HeH²⁺ in a hard spheroid

Let r₁ and r₂ be the distances from z = −0.5 and z = 0.5 on the axis. An electron is kept to r₁ + r₂ < 5, with ψ = 0 on the boundary and H = −½∇² − 1/r₁ − 2/r₂, in atomic units. Enclose E, the lowest level with L_z = 2, in the 3D continuum.

Bounds are rounded outwards (lower ones down, upper ones up), as are the least and greatest ratios before they are added. Gaps come from the printed numbers.

Removing the wall and merging the charges gives E ≥ −1/2.

With ξ, η = (r₁ ± r₂) and ψ = (x + iy)² f(ξ)g(η), 2r₁r₂(H − ε)ψ/ψ = α(ξ) + β(η), where
  αf = (1 − ξ²)f″ − 6ξf′ − (½εξ² + 3ξ)f,
  βg = (η² − 1)g″ + 6ηg′ + (½εη² − η)g.
For positive f and g that vanish at the wall, min α + min β ≥ 0 proves E ≥ ε, and max α + max β ≤ 0 proves E ≤ ε, since (H − ε)ψ/ψ then has one sign (Barta). Put ξ = 1 + 4t in f and η = 1 − 2t in g, with derivatives in t from now on. When a quotient's numerator and denominator are expanded in t^j(1 − t)^(n − j), it is a weighted mean of the ratios of their coefficients.

At ε = 0.76:
  αf = −(½t + t²)f″ − (1.5 + 6t)f′ − (3.38 + 15.04t + 6.08t²)f, and a finite α needs f″(1) = −5f′(1),
  f = (1 − t)(74 − 97t + 34t² + 6t³ − 6t⁴ + t⁵) = 74 − 171t + 131t² − 28t³ − 12t⁴ + 7t⁵ − t⁶,
  α = (6.38 − 26.6t + 28.54t² + 8.62t³ − 16.68t⁴ − 15.62t⁵ + 21.44t⁶ − 6.08t⁷)/(74 − 97t + 34t² + 6t³ − 6t⁴ + t⁵),
  with ratios 6.38/74 ≈ 0.0862, 18.06/421 ≈ 0.0429, 2.92/1006 ≈ 0.0029, −24.38/1311 ≈ −0.0186, −5.5/1008 ≈ −0.0055, 6.44/458 ≈ 0.0141, 2.4/114 ≈ 0.0211, 0/12 ≈ 0.0000.
  βg = −(t − t²)g″ − (3 − 6t)g′ − (0.62 − 0.48t − 1.52t²)g,
  g = 78 − 17t − 7t² + 2t³,
  β = (2.64 + 1.98t − 13.26t² + 17.56t³ − 9.68t⁴ + 3.04t⁵)/(78 − 17t − 7t² + 2t³),
  with ratios 2.64/78 ≈ 0.0338, 15.18/373 ≈ 0.0407, 21.06/705 ≈ 0.0299, 16.06/659 ≈ 0.0244, 6.78/305 ≈ 0.0222, 2.28/56 ≈ 0.0407.
Since −0.019 + 0.022 > 0, E ≥ 0.76.

At ε = 0.8:
  αf = −(½t + t²)f″ − (1.5 + 6t)f′ − (3.4 + 15.2t + 6.4t²)f,
  f = (1 − t)(47 − 55t + 6t² + 19t³ − 11t⁴ + 2t⁵) = 47 − 102t + 61t² + 13t³ − 30t⁴ + 13t⁵ − 2t⁶,
  α = (−6.8 − 6.4t + 84.3t² − 186.3t³ + 180.2t⁴ − 93.2t⁵ + 40t⁶ − 12.8t⁷)/(47 − 55t + 6t² + 19t³ − 11t⁴ + 2t⁵),
  with ratios −6.8/47 ≈ −0.1447, −54/274 ≈ −0.1971, −96.9/663 ≈ −0.1462, −98.8/869 ≈ −0.1137, −88/670 ≈ −0.1313, −66.2/305 ≈ −0.2170, −15.5/76 ≈ −0.2039, −1/8 ≈ −0.1250.
  βg = −(t − t²)g″ − (3 − 6t)g′ − (0.6 − 0.4t − 1.6t²)g,
  g = 14 − 3t − t²,
  β = (0.6 − 2.6t + 7.8t² − 5.2t³ − 1.6t⁴)/(14 − 3t − t²),
  with ratios 0.6/14 ≈ 0.0429, −0.2/53 ≈ −0.0038, 3.6/74 ≈ 0.0486, 5/45 ≈ 0.1111, −1/10 ≈ −0.1000.
Since −0.113 + 0.112 < 0, E ≤ 0.8.

Polynomials fitted to flatten α and β do better, and are checked exactly. Numerical solutions guide the fits and each ε. The ranges are taken at ε ≈ E, and gaps are relative to the rise 1.27 above the free level for charge 3. Degree 2 gave no enclosure.
degree | range of α | range of β | lower | upper | relative gap | seconds
3 | 0.97 | 9.0e-4 | 0.49 | 0.91 | 0.33 | 0.2
4 | 0.26 | 1.7e-4 | 0.74 | 0.88 | 0.11 | 0.3
6 | 0.012 | 3.3e-7 | 0.7692 | 0.7725 | 0.0026 | 0.2
8 | 0.0013 | 3.7e-10 | 0.77040 | 0.77073 | 2.6e-4 | 0.2
11 | 4.3e-5 | 3.1e-15 | 0.770549 | 0.770561 | 9.4e-6 | 0.2
15 | 4.0e-7 | 3.0e-16 | 0.770554620 | 0.770554721 | 8.0e-8 | 0.2
α and β approach the separation constants −0.03151 and 0.03151 (uncertified).

Varying the wall's ξ:
wall's ξ | lower | upper
3.8 | 2.35534 | 2.35535
5 | 0.77055 | 0.77056
6.6 | 0.01534 | 0.01535
8.2 | −0.26797 | −0.26795